Bazley against Temple for masses 1, 1 and 200 and charges −3/4, −1 and 3

In the 3D continuum (ħ = 1), three particles with masses 1, 1 and 200 and charges −3/4, −1 and 3 have
H = p₁²/2 + p₂²/2 + p₃²/400 + 3/(4r₁₂) − 9/(4r₁₃) − 3/r₂₃.
E is the bottom of the spectrum at zero total momentum, with no exchange symmetry imposed.

Final and intermediate bounds are rounded outwards (lower ones down, upper ones up), with the masses around a fixed centre rounded up. Gaps come from the printed bounds.

1. Bazley's projection. Dropping p₃²/400 leaves the masses 1 and 1 around a fixed centre. Without 3/(4r₁₂) the ground state is exp(−9r₁₃/4 − 3r₂₃), at −81/32 − 9/2 = −225/32, and the next level is 243/128 higher. That alone gives E ≥ −7.032. The bare ground state has ⟨r₁₂⟩ = 3/(9/2) + 3/6 − (3·(9/4)² + 7·(9/4)·3 + 3·3²)/(2·(21/4)³) ≤ 0.8577, so by Cauchy–Schwarz 3/(4r₁₂) is at least (3/4)/0.8577 times its projector. That lifts this one state and leaves the next level where it is.
E ≥ −225/32 + min((3/4)/0.8577, 243/128) ≥ −6.157. It also shows that H's second level is at least −5.133.

2. Unscreened exponents. For ψ = exp(−2.24r₁₃ − 2.99r₂₃),
Hψ/ψ = −7.01374425 + 0.0012/r₁₃ + 0.00495/r₂₃ + 3/(4r₁₂) − 0.033488·cos θ, with θ the angle at 3.
1/r₁₃ has mean and standard deviation 2.24, and 1/r₂₃ has 2.99; cos θ has mean 0 and variance 1/3. These are independent. Particle 2's cloud has the potential 1/r − (2.99 + 1/r)e^(−5.98r), and ⟨1/r₁₂²⟩ = ∫k dk/((1 + k²/20.0704)(1 + k²/35.7604))².
⟨1/r₁₂⟩ = 2.24·2.99·(2.24² + 3·2.24·2.99 + 2.99²)/5.23³ ≈ 1.594181
⟨1/r₁₂²⟩ = 2·6.6976²·13.9577/3.9225² − 8·6.6976⁴·ln(2.99/2.24)/3.9225³ ≈ 4.355205, so Var(1/r₁₂) ≈ 1.8138
⟨1/(r₁₂r₁₃)⟩ = 2.24²·2.99·8.22/5.23² ≈ 4.508537, so their covariance is about 0.93757
⟨1/(r₁₂r₂₃)⟩ = 2.99²·2.24·7.47/5.23² ≈ 5.468996, so their covariance is about 0.70239
⟨cos θ/r₁₂⟩ = 6.6976²/5.23³ ≈ 0.31357
H's mean is −7.01374425 + 0.0012·2.24 + 0.00495·2.99 + (3/4)·1.594181, between −5.801 and −5.800, so E ≤ −5.800. Its variance, about (0.0012·2.24)² + (0.00495·2.99)² + 0.033488²/3 + (9/16)·1.8138 + 0.0018·0.93757 + 0.007425·0.70239 − 0.050232·0.31357, is at most 1.013.
Temple's inequality, mean − variance/(second level − mean), gives E ≥ −5.801 − 1.013/(5.800 − 5.133) ≥ −7.320.

3. Screened exponents. For ψ = exp(−1.9r₁₃ − 2.9r₂₃),
Hψ/ψ = −6.04005 − 0.3405/r₁₃ − 0.0855/r₂₃ + 3/(4r₁₂) − 0.02755·cos θ.
1/r₁₃ has mean and standard deviation 1.9, and 1/r₂₃ has 2.9.
⟨1/r₁₂⟩ = 1.9·2.9·(1.9² + 3·1.9·2.9 + 2.9²)/4.8³ ≈ 1.422440
⟨1/r₁₂²⟩ = 2·5.51²·12.02/4.8² − 8·5.51⁴·ln(2.9/1.9)/4.8³ ≈ 3.483206, so Var(1/r₁₂) ≈ 1.45987
⟨1/(r₁₂r₁₃)⟩ = 1.9²·2.9·7.7/4.8² ≈ 3.498754, so their covariance is about 0.796118
⟨1/(r₁₂r₂₃)⟩ = 2.9²·1.9·6.7/4.8² ≈ 4.646671, so their covariance is about 0.521595
⟨cos θ/r₁₂⟩ = 5.51²/4.8³ ≈ 0.274523
H's mean is −6.04005 − 0.3405·1.9 − 0.0855·2.9 + (3/4)·1.422440, between −5.869 and −5.868, so E ≤ −5.868. Its variance, about (0.3405·1.9)² + (0.0855·2.9)² + 0.02755²/3 + (9/16)·1.45987 − 0.51075·0.796118 − 0.12825·0.521595 − 0.041325·0.274523, is at most 0.8166.
Temple's inequality gives E ≥ −5.869 − 0.8166/(5.868 − 5.133) ≥ −6.981.

4. Retuned exponents, aimed at Temple's bound. For ψ = exp(−2r₁₃ − 2.93r₂₃),
Hψ/ψ = −6.32391225 − 0.24/r₁₃ − 0.05535/r₂₃ + 3/(4r₁₂) − 0.0293·cos θ.
1/r₁₃ has mean and standard deviation 2, and 1/r₂₃ has 2.93.
⟨1/r₁₂⟩ = 2·2.93·(2² + 3·2·2.93 + 2.93²)/4.93³ ≈ 1.475227
⟨1/r₁₂²⟩ = 2·5.86²·12.5849/4.5849² − 8·5.86⁴·ln(2.93/2)/4.5849³ ≈ 3.740694, so Var(1/r₁₂) ≈ 1.5644
⟨1/(r₁₂r₁₃)⟩ = 2²·2.93·7.86/4.93² ≈ 3.790149, so their covariance is about 0.83970
⟨1/(r₁₂r₂₃)⟩ = 2.93²·2·6.93/4.93² ≈ 4.895585, so their covariance is about 0.57317
⟨cos θ/r₁₂⟩ = 5.86²/4.93³ ≈ 0.28659
H's mean is −6.32391225 − 0.24·2 − 0.05535·2.93 + (3/4)·1.475227, between −5.860 and −5.859, so E ≤ −5.859. Its variance, about (0.24·2)² + (0.05535·2.93)² + 0.0293²/3 + (9/16)·1.5644 − 0.36·0.83970 − 0.083025·0.57317 − 0.04395·0.28659, is at most 0.7745.
Temple's inequality gives E ≥ −5.860 − 0.7745/(5.859 − 5.133) ≥ −6.927.

Result: −6.157 ≤ E ≤ −5.868. Relative to the trial state's total binding, 5.868, the gaps are 19.8% (no repulsion), 4.9% (Bazley), 24.7% (Temple, unscreened exponents), 19.0% (Temple, screened exponents) and 18.0% (Temple, retuned exponents). A large basis gives −5.897 (uncertified), 0.26 above the lower bound and 0.029 below the upper. By Eckart's inequality, the ground state's weight in exp(−1.9r₁₃ − 2.9r₂₃) is at least (5.868 − 5.133)/(6.157 − 5.133) ≥ 0.71.

Second case. Three particles with masses 1, 1 and 200 and charges −3/2, −1 and 3 have
H = p₁²/2 + p₂²/2 + p₃²/400 + 3/(2r₁₂) − 9/(2r₁₃) − 3/r₂₃.

1. Bazley's projection. Since p₃² = (p₁ + p₂)² = p₁²/2 − p₂² + 2((1/2)p₁ + p₂)², the kinetic energy is at least that of masses 0.998 and 1.01 around a fixed centre. Without 3/(2r₁₂) the ground state is exp(−4.491r₁₃ − 3.03r₂₃), at −10.10475 − 4.545 = −14.64975, and the next level is 3.40875 higher. That alone gives E ≥ −14.650. The bare ground state has ⟨r₁₂⟩ = 3/8.982 + 3/6.06 − (3·4.491² + 7·4.491·3.03 + 3·3.03²)/(2·7.521³) ≤ 0.6137, so by Cauchy–Schwarz 3/(2r₁₂) is at least (3/2)/0.6137 times its projector.
E ≥ −14.64975 + min((3/2)/0.6137, 3.40875) ≥ −12.206. It also shows that H's second level is at least −11.241.

2. Screened exponents. For ψ = exp(−4.3r₁₃ − 2r₂₃),
Hψ/ψ = −11.301225 − 0.1785/r₁₃ − 0.99/r₂₃ + 3/(2r₁₂) − 0.043·cos θ, with θ the angle at 3.
1/r₁₃ has mean and standard deviation 4.3, and 1/r₂₃ has 2; cos θ has mean 0 and variance 1/3. These are independent. Particle 2's cloud has the potential 1/r − (2 + 1/r)e^(−4r), and ⟨1/r₁₂²⟩ = ∫k dk/((1 + k²/73.96)(1 + k²/16))².
⟨1/r₁₂⟩ = 4.3·2·(4.3² + 3·4.3·2 + 2²)/6.3³ ≈ 1.660864
⟨1/r₁₂²⟩ = 2·8.6²·22.49/14.49² − 8·8.6⁴·ln(4.3/2)/14.49³ ≈ 4.834075, so Var(1/r₁₂) ≈ 2.0756
⟨1/(r₁₂r₁₃)⟩ = 4.3²·2·8.3/6.3² ≈ 7.733283, so their covariance is about 0.59157
⟨1/(r₁₂r₂₃)⟩ = 2²·4.3·10.6/6.3² ≈ 4.593600, so their covariance is about 1.2719
⟨cos θ/r₁₂⟩ = 8.6²/6.3³ ≈ 0.29578
H's mean is −11.301225 − 0.1785·4.3 − 0.99·2 + (3/2)·1.660864, between −11.558 and −11.557, so E ≤ −11.557. Its variance, about (0.1785·4.3)² + (0.99·2)² + 0.043²/3 + (9/4)·2.0756 − 0.5355·0.59157 − 2.97·1.2719 − 0.129·0.29578, is at most 5.048.
Temple's inequality, mean − variance/(second level − mean), gives E ≥ −11.558 − 5.048/(11.557 − 11.241) ≥ −27.533.

3. Retuned exponents, aimed at Temple's bound. For ψ = exp(−4.41r₁₃ − 1.97r₂₃),
Hψ/ψ = −11.7228225 − 0.06795/r₁₃ − 1.02015/r₂₃ + 3/(2r₁₂) − 0.0434385·cos θ.
1/r₁₃ has mean and standard deviation 4.41, and 1/r₂₃ has 1.97.
⟨1/r₁₂⟩ = 4.41·1.97·(4.41² + 3·4.41·1.97 + 1.97²)/6.38³ ≈ 1.652343
⟨1/r₁₂²⟩ = 2·8.6877²·23.329/15.5672² − 8·8.6877⁴·ln(4.41/1.97)/15.5672³ ≈ 4.796841, so Var(1/r₁₂) ≈ 2.0666
⟨1/(r₁₂r₁₃)⟩ = 4.41²·1.97·8.35/6.38² ≈ 7.859384, so their covariance is about 0.57255
⟨1/(r₁₂r₂₃)⟩ = 1.97²·4.41·10.79/6.38² ≈ 4.536816, so their covariance is about 1.2817
⟨cos θ/r₁₂⟩ = 8.6877²/6.38³ ≈ 0.29063
H's mean is −11.7228225 − 0.06795·4.41 − 1.02015·1.97 + (3/2)·1.652343, between −11.554 and −11.553, so E ≤ −11.553. Its variance, about (0.06795·4.41)² + (1.02015·1.97)² + 0.0434385²/3 + (9/4)·2.0666 − 0.20385·0.57255 − 3.06045·1.2817 − 0.1303155·0.29063, is at most 4.702.
Temple's inequality gives E ≥ −11.554 − 4.702/(11.553 − 11.241) ≥ −26.625.

Result: −12.206 ≤ E ≤ −11.557. Relative to the trial state's total binding, 11.557, the gaps are 26.8% (no repulsion), 5.6% (Bazley), 138% (Temple, screened exponents) and 130% (Temple, retuned exponents). A large basis gives −11.650 (uncertified). By Eckart's inequality, the ground state's weight in exp(−4.3r₁₃ − 2r₂₃) is at least (11.557 − 11.241)/(12.206 − 11.241) ≥ 0.32.